Branching on symmetry in a 2-RDM bound: 10 electrons in 7 orbitals of nitroxyl

Nitroxyl (HNO, SMILES N=O). It lies in the xy plane. Bond lengths in Å: N–O 1.20; N–H 1.06. We keep 10 electrons in 7 localized RHF/def2-SVP orbitals, and freeze the other 6. Filled in the mean field: 1 = sp(O), 2 = σ(N–H), 3 = sp(N), 4 = πz(N–O), 5 = p(O). Empty: 6 = πz*(N–O), 7 = σ*(N–H).

H = Σ h_pq E_pq + ½ Σ (pq|rs)(E_pq E_rs − δ_qr E_ps), where E_pq = a_p†a_q + b_p†b_q, and a and b annihilate up and down electrons. Our bounds are for this finite model, defined by these rounded integrals, with h_pq = h_qp, (pq|rs) = (qp|rs) = (rs|pq) and all others zero. Repulsion integrals under 10 were replaced by their mean field. All energies are in millihartree.
h11 = −5425, h22 = −4724, h33 = −4612, h44 = −5055, h55 = −5208, h66 = −4840, h77 = −3629, h12 = 23, h13 = 21, h15 = 28, h17 = −20, h23 = −149, h25 = 155, h27 = −690, h35 = −103, h37 = 66, h46 = 236, h57 = −144
(11|11) = 877, (11|22) = 288, (11|33) = 297, (11|44) = 558, (11|55) = 744, (11|66) = 526, (11|77) = 284, (22|22) = 780, (22|33) = 517, (22|44) = 422, (22|55) = 333, (22|66) = 489, (22|77) = 670, (33|33) = 797, (33|44) = 452, (33|55) = 342, (33|66) = 545, (33|77) = 495, (44|44) = 579, (44|55) = 574, (44|66) = 571, (44|77) = 395, (55|55) = 800, (55|66) = 534, (55|77) = 324, (66|66) = 613, (66|77) = 455, (77|77) = 639
(14|14) = 62, (15|15) = 122, (16|16) = 63, (23|23) = 26, (24|24) = 18, (26|26) = 30, (27|27) = 169, (34|34) = 28, (36|36) = 58, (37|37) = 35, (45|45) = 24, (46|46) = 187, (47|47) = 10, (56|56) = 18, (57|57) = 15, (67|67) = 19
(11|17) = 21, (11|23) = −11, (11|27) = 43, (11|37) = −17, (11|46) = −208, (11|57) = 67, (22|12) = −16, (22|15) = −14, (22|17) = −13, (22|23) = 22, (22|25) = 10, (22|27) = 61, (22|37) = 43, (22|46) = 125, (22|57) = −34, (33|23) = 22, (33|25) = −11, (33|27) = 146, (33|37) = −23, (33|46) = 153, (33|57) = −16, (44|25) = −15, (44|27) = 91, (44|37) = −16, (44|46) = −53, (44|57) = 25, (55|17) = 12, (55|23) = −16, (55|25) = −15, (55|27) = 51, (55|37) = −22, (55|46) = −171, (55|57) = 64, (66|23) = 12, (66|25) = −13, (66|27) = 123, (66|46) = 12, (66|57) = 16, (77|12) = −11, (77|25) = 11, (77|27) = 22, (77|37) = 32, (77|46) = 106, (77|57) = −34
(14|16) = −61, (15|17) = 20, (16|36) = −11, (23|27) = 18, (23|37) = 22, (23|46) = 16, (24|26) = 23, (24|34) = 10, (24|36) = 16, (24|47) = 10, (24|67) = 15, (25|27) = −18, (26|34) = 15, (26|36) = 23, (26|47) = 14, (26|67) = 21, (27|37) = −14, (27|46) = 51, (27|57) = 10, (34|36) = 39, (36|67) = 14, (45|56) = −19, (46|57) = −35, (47|67) = 12

We want a narrow window on the energy E of the lowest singlet. Does symmetry help more than further positivity conditions? The variational 2-RDM (two-electron reduced density matrix) lower bound, or bootstrap, is a semidefinite program. Its unknowns are the one- and two-body moments (expectation values), and it minimizes ⟨H⟩ under conditions that the true state meets. The moments that it finds, the minimizer, need not be those of any state. They can be taken real, and averaged over spin rotations and the changes of orbitals' signs that leave H unchanged. We start with the sum rules ⟨N⟩ = 10, ⟨E_pq N⟩ = 10⟨E_pq⟩ and ⟨S²⟩ = 0, and with ⟨O†O⟩ ≥ 0 for every O that removes two electrons (the P condition), adds two (Q) or moves one (G). Our plan from the start is to branch on a symmetry. In the first step we compare that with some cheap conditions, and then we set a target for the gap. At each later step we try further conditions, going on to larger ones, up to a limit, if none gains much. We shortlist them by their results, and from that list keep the cheapest that meets the target, or else the cheapest that gains at least half as much as the best.

For orbital 1, say, α1 = a1†a1, β1 = b1†b1, α1′ = 1 − α1, n1 = E11, m1 = 2 − n1, S1 is its spin, and z1, s1 and d1 project on zero, single and double occupation. A configuration lists the number of electrons in each orbital. The upper bound comes from a trial state, here the lowest singlet eigenvector, at −28742.219. Its main configurations, with their weights rounded down, are 2222200 92.7%, 2220220 4.8%, 2022202 0.92%, 2121211 0.26%, 2202220 0.25%, 2221111 0.19%. Numbers are computed in floating point unless they are called proved. Proved bounds are rounded outwards. Unproved energies and gains can be off by 1 in their last digit, as we round them so that they add up. Working uses the printed numbers, an expectation value given without working uses the unrounded moments, and a 0 may be a small number rounded.

Step 1. P, Q and G give −28746.283, which leaves a gap of 4.064. We show a few of the moments, rounded, in units of 10⁻⁴. We mostly pick ones that differ a lot from the trial state's, or that a test below depends on.
moment | meaning | trial state | minimizer
m5 | holes in p(O) | 48 | 108
n6 | electrons in πz*(N–O) | 1140 | 1265
m2n6 | holes in σ(N–H) times electrons in πz*(N–O) | 65 | 227
n6n7 | electrons in πz*(N–O) times electrons in σ*(N–H) | 83 | 299
S3·S6 | spin correlation of sp(N) and πz*(N–O) | 0 | −22
E72² | a pair from σ(N–H) to σ*(N–H) | −1967 | −2118
E62E74 | electrons from σ(N–H) to πz*(N–O) and from πz(N–O) to σ*(N–H) | −250 | −674
Against the trial state, the minimizer changes the terms of H that move no electrons by +6.35. Among the others, it saves most on moving a pair from σ(N–H) to σ*(N–H) (−2.56), then two electrons from σ(N–H) and πz(N–O) to πz*(N–O) and σ*(N–H) (−1.59), then two electrons from σ(N–H) and sp(N) to πz*(N–O) (−1.03).
With K = n6 + n7 electrons excited, ⟨K(K − 1)⟩/⟨K⟩ would be 1 for double excitations alone. It is 1.03 in the trial state and 1.26 in the minimizer, whose excitations come in larger bunches.

Erdahl's T1 condition is ⟨O†O + OO†⟩ ≥ 0 for any sum O of products of three annihilators. The three-body terms cancel. T2 is like T1, but for products of a creator followed by two annihilators. T2′ extends T2 by letting each of its two squares add its own single annihilators, on any of the same orbitals, to O. Braces limit O to some orbitals. Doublet or quartet limits O to that spin. We can ask that a few orbitals have a positive reduced density matrix, with only the electron numbers and spins that the other orbitals can complete. Its higher moments are new unknowns, shared with any other condition on those orbitals.
A condition's cost is its number of Lagrange multipliers: one for an equation or inequality, and r(r + 1)/2 for each spin block with r rows, which makes 3724 for P, Q and G. Its least eigenvalue is that of its matrix at the current minimizer, in the moments' units, with a row for each distinct product of operators. Its gain is the rise in the bound when we add it and solve again. A density matrix has a row for each allowed state. Higher moments are chosen to make the least eigenvalue as large as possible, even where kept conditions share them.
To search for good orbitals for a type of condition, we estimate the gains of many choices, solve with up to three of the most promising, and list the best. Other candidates may just take the orbitals of a numbered test. In all we solve with 10 conditions, and list 4.
condition | cost | least eigenvalue | gain
T1 on {2,3,7} | 37 | −7.2 | 0.095
quartet T2 on {2,3,5} | 45 | −3.8 | 0.043
T2′ on {2,3} | 81 | −8.6 | 0.034
density matrices of {2,3,5} and {2,3,7} | 182 | −2.3 | 0.858

Now consider symmetry. Every term of H changes the number of electrons in {4,6} by an even amount, so an eigenstate can be taken to have a definite parity there, which is that of the number of singly occupied orbitals.
{4,6} is even in the trial state, which requires s4 − s6 = 0. The minimizer has ⟨s4 − s6⟩ = 64 − 124 = −60, which shows that it mixes in the other parity.

We can add the density matrix of such a set with both parities, or branch: solve once with only its even states and once with only its odd ones, and take the lower of the two bounds.
orbitals | both parities | even | odd | gain
{4,6} | −28746.283 | −28745.643 | −28659.887 | 0.640
As planned, we branch on {4,6}, which gains less than the best of the conditions above, even though we put a low cap on their cost. Adding all of T1 instead would gain 1.341 at a cost of 6958. The odd branch is already above the trial state, so only the even one needs more work, and its gap is 3.424. We set a target of 0.7. From now on, a density matrix keeps only the states that can occur in that branch.

Step 2.
moment | meaning | trial state | minimizer
d6 | πz*(N–O) doubly occupied | 540 | 597
z4 | πz(N–O) empty | 492 | 511
m2n6 | holes in σ(N–H) times electrons in πz*(N–O) | 65 | 216
n6n7 | electrons in πz*(N–O) times electrons in σ*(N–H) | 83 | 263
E72² | a pair from σ(N–H) to σ*(N–H) | −1967 | −2091
⟨K(K − 1)⟩/⟨K⟩ is 1.28, against 1.03 in the trial state.

The negative eigenvalues of the whole T2 matrix, over spin orbitals, add up to −3256 in those units, with most weight on products of the orbitals 4†46 (4%), 6†46 (4%), 7†47 (4%) and 7†67 (4%).

To find the numbered tests, we scan thousands of simple inequalities at the minimizer, and pick a few that it breaks, favouring short ones with a large estimated gain. For contrast, we sometimes add one that it meets.

(1) X = n7 − m2, the electrons in σ(N–H) and σ*(N–H) less 2, takes integer values, so X² ≥ X.
⟨X⟩ = ⟨n7 − m2⟩ = 339 − 276 = 63
⟨X²⟩ = ⟨m2 + n7 + 2 z2 + 2 d7 − 2 m2n7⟩ = 276 + 339 + 2(116) + 2(149) − 2(536) = 73
⟨½X(X − 1)⟩ = ½(73) − ½(63) = 5, so it holds. The trial state gives 13.9.

(2) This tests the amplitude for moving two electrons from σ(N–H) and πz*(N–O) to πz(N–O) and σ*(N–H) with the T2 operators u = b4†a4a6, v = b2†a4a7 and w = b4†a2a7, writing (u,v) for ⟨u†v + vu†⟩.
(u,u) = ⟨α4β4′α6 + α4′β4α6′⟩ = ⟨α4′ − α4′β4′ − α4′α6 + β4′α6⟩ = 531 − 511 − 530 + 512 = 2
(v,v) = ⟨β2′α4α7 + β2α4′α7′⟩ = ⟨α4′ − β2′α4′ + β2′α7 − α4′α7⟩ = 531 − 41 + 131 − 40 = 581
(w,w) = ⟨α2β4′α7 + α2′β4α7′⟩ = ⟨α2′ − α2′β4′ − α2′α7 + β4′α7⟩ = 138 − 41 − 136 + 48 = 9
(u,v) = ⟨−a7†b4†b2a6⟩ = 110
(u,w) = ⟨a2†a7†a6a4⟩ = 0
(v,w) = ⟨−a4†b4†b2a2⟩ = −38
For O = 6u − v − w, (O,O) = 36(2) + 581 + 9 − 12(110) − 12(0) + 2(−38) = −734, which is impossible. The trial state gives 103.

(3) The spin of σ(N–H) can couple to πz*(N–O) only while that holds one electron, and S2·S6 is −¾ in a singlet and ¼ in a triplet. So S2·S6 ≤ ¼ s6.
⟨¼ s6 − S2·S6⟩ = ¼(40) − 16 = −6, which is impossible. The trial state gives 10. Mixing in 6/16 ≈ 38% of the trial state would repair it, so alone it can close at most that much of the gap.

Three sets in braces give the orbitals for each of O's three factors.
We solve with 17 conditions, and list 9.
condition | cost | least eigenvalue | gain
(3) alone | 1 | – | 0.043
(2) alone | 1 | – | 0.606
density matrix of {2,7} | 15 | 0.38 | 0.000
quartet T2 on {2,4}†{4,7}{6,7} | 21 | −19 | 0.508
(3) for every choice of orbitals | 42 | – | 0.045
quartet T2 on {2,3,7} | 45 | −8.8 | 0.194
density matrix of {2,6,7} | 80 | −3.2 | 0.698
T2 on {2,4}†{2,4}{6,7} | 172 | −26 | 0.725
density matrices of {2,3,5} and {2,3,7} | 182 | −1.6 | 0.633
We keep (2) alone, and the gap falls to 2.818.

Step 3.
moment | meaning | trial state | minimizer
m2m4 | holes in σ(N–H) times holes in πz(N–O) | 53 | 104
m2n6 | holes in σ(N–H) times electrons in πz*(N–O) | 65 | 204
n6n7 | electrons in πz*(N–O) times electrons in σ*(N–H) | 83 | 261
E42E76 | electrons from σ(N–H) to πz(N–O) and from πz*(N–O) to σ*(N–H) | −303 | −423
E62E74 | electrons from σ(N–H) to πz*(N–O) and from πz(N–O) to σ*(N–H) | −250 | −509
⟨K(K − 1)⟩/⟨K⟩ is 1.25, against 1.03 in the trial state.

The negative eigenvalues of T1 add up to −228, led by 247 (16%), 267 (13%), 277 (11%) and 466 (8%). Those of T2 add up to −2682, led by 6†27 (5%), 4†27 (4%), 7†67 (4%) and 2†27 (4%).

(4) Let T = S1 + S2 + S4, the spin of sp(O), σ(N–H) and πz(N–O), and X = s4 − s1 − s2. If just 4 is singly occupied, X = 1 and a spin is left over, so T² ≥ ¾. Otherwise X ≤ 0. So T² ≥ ¾X.
⟨T² − ¾X⟩ = ⟨(3/2) s1 + (3/2) s2 + 2 S1·S2 + 2 S1·S4 + 2 S2·S4⟩ = (3/2)(2) + (3/2)(41) + 2(0) + 2(0) + 2(−23) = 18.5, so it holds. The trial state gives 42.

(5) This tests the amplitude for moving two electrons from σ(N–H) and πz*(N–O) to πz(N–O) and σ*(N–H) with the T2 operators u = b4†a4a6, v = b4†a2a7, w = b2†a4a7 and x = b4†a5a7.
(u,u) = ⟨α4β4′α6 + α4′β4α6′⟩ = ⟨α4′ − α4′β4′ − α4′α6 + β4′α6⟩ = 534 − 497 − 524 + 506 = 19
(v,v) = ⟨α2β4′α7 + α2′β4α7′⟩ = ⟨α2′ − α2′β4′ − α2′α7 + β4′α7⟩ = 132 − 34 − 129 + 34 = 3
(w,w) = ⟨β2′α4α7 + β2α4′α7′⟩ = ⟨α4′ − β2′α4′ + β2′α7 − α4′α7⟩ = 534 − 34 + 124 − 36 = 588
(x,x) = ⟨β4′α5α7 + β4α5′α7′⟩ = ⟨α5′ − β4′α5′ + β4′α7 − α5′α7⟩ = 43 − 7 + 34 − 27 = 43
(u,v) = ⟨a2†a7†a6a4⟩ = −3
(u,w) = ⟨−a7†b4†b2a6⟩ = 101
(u,x) = ⟨a5†a7†a6a4⟩ = −4
(v,w) = ⟨−a4†b4†b2a2⟩ = −54
(v,x) = ⟨−a5†a2 + a5†a2β4′ + a5†a2α7⟩ = −(−19) + 4 + (−14) = 9
(w,x) = ⟨−a5†b2†b4a4⟩ = −5
For O = 5u − 4v − w + x, (O,O) = 25(19) + 16(3) + 588 + 43 − 40(−3) − 10(101) + 10(−4) + 8(−54) − 8(9) − 2(−5) = −270, which is impossible. The trial state gives 126. So alone it can close at most 270/396 ≈ 68% of the gap.

We solve with 15 conditions, and list 8.
condition | cost | least eigenvalue | gain
(4) alone | 1 | – | 0.000
(5) alone | 1 | – | 0.115
(5) with any coefficients | 10 | −7.8 | 0.147
quartet T2 on {2,3,7} | 45 | −5.7 | 0.081
density matrix of {2,3,7} | 91 | −2.0 | 0.696
T2 on {2,4}†{2,4}{6,7} | 172 | −14 | 0.119
T1 on {2,3,5,7} | 220 | −13 | 0.202
quartet T2 on {2,4,7}†{2,4}{4,5,6,7} | 231 | −11 | 0.285
The last addition has cut the gain of T2 on {2,4}†{2,4}{6,7} from 0.725 to 0.119. We keep the density matrix of {2,3,7}, and the gap falls to 2.122.

Step 4. The unit is now 10⁻⁵.
moment | meaning | trial state | minimizer
z2 | σ(N–H) empty | 1003 | 1077
m2n6 | holes in σ(N–H) times electrons in πz*(N–O) | 652 | 1939
n6n7 | electrons in πz*(N–O) times electrons in σ*(N–H) | 826 | 2490
E42E76 | electrons from σ(N–H) to πz(N–O) and from πz*(N–O) to σ*(N–H) | −3026 | −3975
E62E74 | electrons from σ(N–H) to πz*(N–O) and from πz(N–O) to σ*(N–H) | −2500 | −4194
Against the trial state, the minimizer changes the terms of H that move no electrons by +3.71. Among the others, it saves most on moving two electrons from σ(N–H) and πz(N–O) to πz*(N–O) and σ*(N–H) (−1.54), then two electrons from σ(N–H) and sp(N) to πz*(N–O) (−0.74), then a pair from σ(N–H) to σ*(N–H) (−0.57).
⟨K(K − 1)⟩/⟨K⟩ is 1.24, against 1.03 in the trial state.

The negative eigenvalues of T1 add up to −2174, led by 247 (14%), 267 (12%), 466 (9%) and 277 (9%). Those of T2 add up to −22569, led by 6†27 (5%), 2†26 (4%), 7†67 (4%) and 4†27 (4%).

(6) This tests the amplitude for moving two electrons from σ(N–H) and πz*(N–O) to πz(N–O) and σ*(N–H) with the T2 operators u = b2†a2a7, v = b7†a2a7, w = b4†a2a6 and x = b6†a4a7.
(u,u) = ⟨α2β2′α7 + α2′β2α7′⟩ = ⟨α2′ − α2′β2′ − α2′α7 + β2′α7⟩ = 146
(v,v) = ⟨α2α7β7′ + α2′α7′β7⟩ = ⟨α7 − α2′α7 + α2′β7 − α7β7⟩ = 260
(w,w) = ⟨α2β4′α6 + α2′β4α6′⟩ = ⟨α2′ − α2′β4′ − α2′α6 + β4′α6⟩ = 5575
(x,x) = ⟨α4β6′α7 + α4′β6α7′⟩ = ⟨α7 + α4′β6 − α4′α7 − β6α7⟩ = 5702
(u,v) = ⟨b7†b2α2′ − b7†b2α7⟩ = −85
(u,w) = ⟨−a7†b4†b2a6⟩ = 922
(u,x) = ⟨−a2†b6†b2a4⟩ = 84
(v,w) = ⟨−a6†b7†b4a7⟩ = −57
(v,x) = ⟨−a4†b7†b6a2⟩ = 922
(w,x) = 0
For O = 12u + 6v − 2w − x, (O,O) = 144(146) + 36(260) + 4(5575) + 5702 + 144(−85) − 48(922) − 24(84) − 24(−57) − 12(922) + 4(0) = −9822, which is impossible. The trial state gives 17326. So alone it can close at most 9822/27148 ≈ 36% of the gap.

We solve with 25 conditions, and list 11.
condition | cost | least eigenvalue | gain
(6) alone | 1 | – | 0.039
(6) with any coefficients | 10 | −54 | 0.044
T2 on {1,2} | 39 | 9.1 | 0.000
density matrix of {2,6,7} | 80 | −23 | 0.157
density matrix of {2,4,6,7} | 161 | −64 | 0.939
quartet T2 on {2,4,6}†{2,6,7}{4,6,7} | 171 | −147 | 0.215
T1 on {2,3,5,7} | 220 | −62 | 0.066
T2′ on {4,6}†{2,7}{4,6} | 336 | −303 | 0.429
T2′ on {2,6,7} | 606 | −138 | 0.024
T1 on {2,3,4,6,7} | 875 | −126 | 0.132
T2′ on {2,4,6,7}†{2,7}{2,4,6} | 1588 | −367 | 0.509
We keep the density matrix of {2,4,6,7}, and the gap falls to 1.183.

Step 5. The unit is now 10⁻⁴.
moment | meaning | trial state | minimizer
m5 | holes in p(O) | 48 | 69
m5n6 | holes in p(O) times electrons in πz*(N–O) | 51 | 88
n6n7 | electrons in πz*(N–O) times electrons in σ*(N–H) | 83 | 128
E73² | a pair from sp(N) to σ*(N–H) | −468 | −590
E72E64 | electrons from σ(N–H) to σ*(N–H) and from πz(N–O) to πz*(N–O) | −720 | −781

The negative eigenvalues of T1 add up to −60, led by 466 (19%), 577 (8%), 247 (8%) and 277 (8%). Those of T2 add up to −1057, led by 6†27 (4%), 7†67 (4%), 4†27 (3%) and 3†56 (3%).

We solve with 25 conditions, and list 11.
condition | cost | least eigenvalue | gain
density matrix of {2,3,5,7} | 507 | −0.53 | 0.344
quartet T2 on {3,4,5,6,7}†{2,5,6,7}{3,5,6,7} | 1275 | −9.3 | 0.195
quartet T2 on {2,3,5,6,7} | 1275 | −8.4 | 0.181
T2 on {1,2,3,6}†{6,7}{2,3,5} | 1476 | −2.8 | 0.044
T1 on {2,3,4,5,6,7} | 2695 | −6.7 | 0.107
T2′ on {2,3,5,7} | 2928 | −7.8 | 0.130
T2′ on {2,3,4,6}†{6,7}{2,3,4,6,7} | 3181 | −13 | 0.099
T2 on {4,5,6}†{4,6,7}{2,3,4,5,6} | 3747 | −9.4 | 0.095
quartet T2 on {2,3,4,5,6,7} | 4095 | −14 | 0.484
all of T1 | 6958 | −11 | 0.148
T2′ on {2,3,4,6,7}†{2,3,6,7}{2,3,4,6,7} | 9790 | −19 | 0.297
We keep quartet T2 on {2,3,4,5,6,7}, and the gap falls to 0.699.

That meets the target. Without branching, the same additions and the density matrix of {4,6} with both parities would leave 0.802. For comparison, the even branch would leave 2.156 with all of T1 at a cost of 6958, or 0.063 with all of T2′ at a cost of 74781.

For the conditions that we kept, the Lagrange multipliers write H as a constant plus terms with nonnegative expectation values (a sum-of-squares certificate, too long to print). Rounding them and the trial state, checking in exact arithmetic and rounding the result outwards proves that the odd branch is at least −28659.887, and that −28742.918 ≤ E ≤ −28742.218.
Evaluating the certificate in the trial state shows where the remaining gap is, rounded so as to add up: 0.030 in P, 0.116 in Q, 0.316 in G, 0.019 in the density matrix of {2,3,7}, 0.046 in the density matrix of {2,4,6,7} and 0.172 in quartet T2 on {2,3,4,5,6,7}. The other conditions have under 0.001 each.